Stability against breakup of charges (−1, +3, −1, −1, −1) of masses (5, 1.5, 1, 1, 1)

Five point charges move in continuous three-dimensional space, with H = Σ pᵢ²/2mᵢ + Σᵢ<ⱼ qᵢqⱼ/rᵢⱼ and ħ = 1. Particles 1 to 5 have charges −1, +3, −1, −1, −1 and masses 5, 1.5, 1, 1, 1. E is the bottom of the spectrum, at zero total momentum. No exclusion principle is imposed, as if identical particles were bosons or all had different internal states. Labels such as 12 name groups of particles. Is there a bound state, and by how much?

All bounds are rounded outwards (lower ones down, upper ones up). Percentages come from the printed numbers and, except the first trial function's, are rounded down.

By the HVZ theorem the continuum starts at the lowest breakup into two fragments. A trial energy proves binding only against lower bounds on those. A fragment with no attraction counts as 0, and a pair with attraction −g/r and ν = 1/mᵢ + 1/mⱼ has −g²/(2ν). Triples are bounded below by a verified local energy (Barta) or by their pairs, and quadruples by a splitting into triples. Upper bounds come from Gaussians or from their own breakups. Rounded outwards:
12: g = 3, ν = 13/15, energy [−5.1924, −5.1923]
23, 24, 25: g = 3, ν = 5/3, energy −2.7
123, 124, 125: [−6.8285, −6.8162], at least 31% below its pair 12
234, 235, 245: [−4.4293, −4.4230], at least 63% below its pair 23
1234, 1235, 1245: [−7.6832, −7.5522]
2345: [−5.3848, −5.2840]

The breakups, up to symmetry, are:
fragments | their charges | energy
1234 + 5 | 0, −1 | [−7.6832, −7.5522]
123 + 45 | +1, −2 | [−6.8285, −6.8162]
2345 + 1 | 0, −1 | [−5.3848, −5.2840]
345 + 12 | −3, +2 | [−5.1924, −5.1923]
234 + 15 | +1, −2 | [−4.4293, −4.4230]
134 + 25 | −3, +2 | −2.7
1345 + 2 | −4, +3 | 0
The lowest is 1234 + 5.

A first trial function is exp(−Σ aᵢⱼrᵢⱼ²), with a₁₂ = 3.3, a₂₃ = a₂₄ = a₂₅ = 0.19 and the rest zero. Its kinetic energy is (3/2)Σaν ≈ (3/2)(3.3 × 13/15 + 3 × 0.19 × 5/3) ≈ 5.72. Each ⟨1/r⟩ is √(8/(πΩ)), where Ω is the pair's resistance in a network of conductances aᵢⱼ: Ω₁₂ = 0.3030, Ω₁₃ = Ω₁₄ = Ω₁₅ = 5.566, Ω₂₃ = Ω₂₄ = Ω₂₅ = 5.263, Ω₃₄ = Ω₃₅ = Ω₄₅ = 10.53. The potential energy is −3 × 2.899 + 3 × 0.6764 − 9 × 0.6956 + 3 × 0.4918 ≈ −11.45. The total, about −5.73, is 25% short of −7.6832.

Sums of such Gaussians, symmetrized and with every aᵢⱼ locally optimized as a random search adds terms, under a growing cap on their widths, give in ball arithmetic the upper bounds U. Margins are relative, and rounded down.
Gaussians | U | margin below −7.6832 | below −7.5522 (no proof) | seconds
1 | −6.51 | −15.3% | −13.8% | 0.02
4 | −7.50 | −2.39% | −0.692% | 0.1
12 | −7.63 | −0.693% | 1.03% | 0.7
35 | −7.6621 | −0.275% | 1.45% | 2.3
100 | −7.6671 | −0.210% | 1.52% | 8.2
300 | −7.6677 | −0.202% | 1.52% | 51

The best U is 0.12 below the fragments' own upper bound, but two upper bounds prove nothing. Binding stays unproved until 1234 + 5 can be shown to lie above −7.6677. A separate splitting of H into triples gives E ≥ −8.129, so the binding energy is at most 0.577.

In the last trial state (⟨1/r⟩ is rounded so as to raise the energy, and ⟨r⟩ is uncertified):
pairs | qᵢqⱼ | ⟨1/r⟩ | ⟨r⟩ | ⟨r⟩ of the pair alone
12 | −3 | 3.4214 | 0.440 | 0.433
13, 14, 15 | +1 | 0.98969 | 1.62 | –
23, 24, 25 | −3 | 1.0875 | 1.60 | 0.833
34, 35, 45 | +1 | 0.58272 | 2.43 | –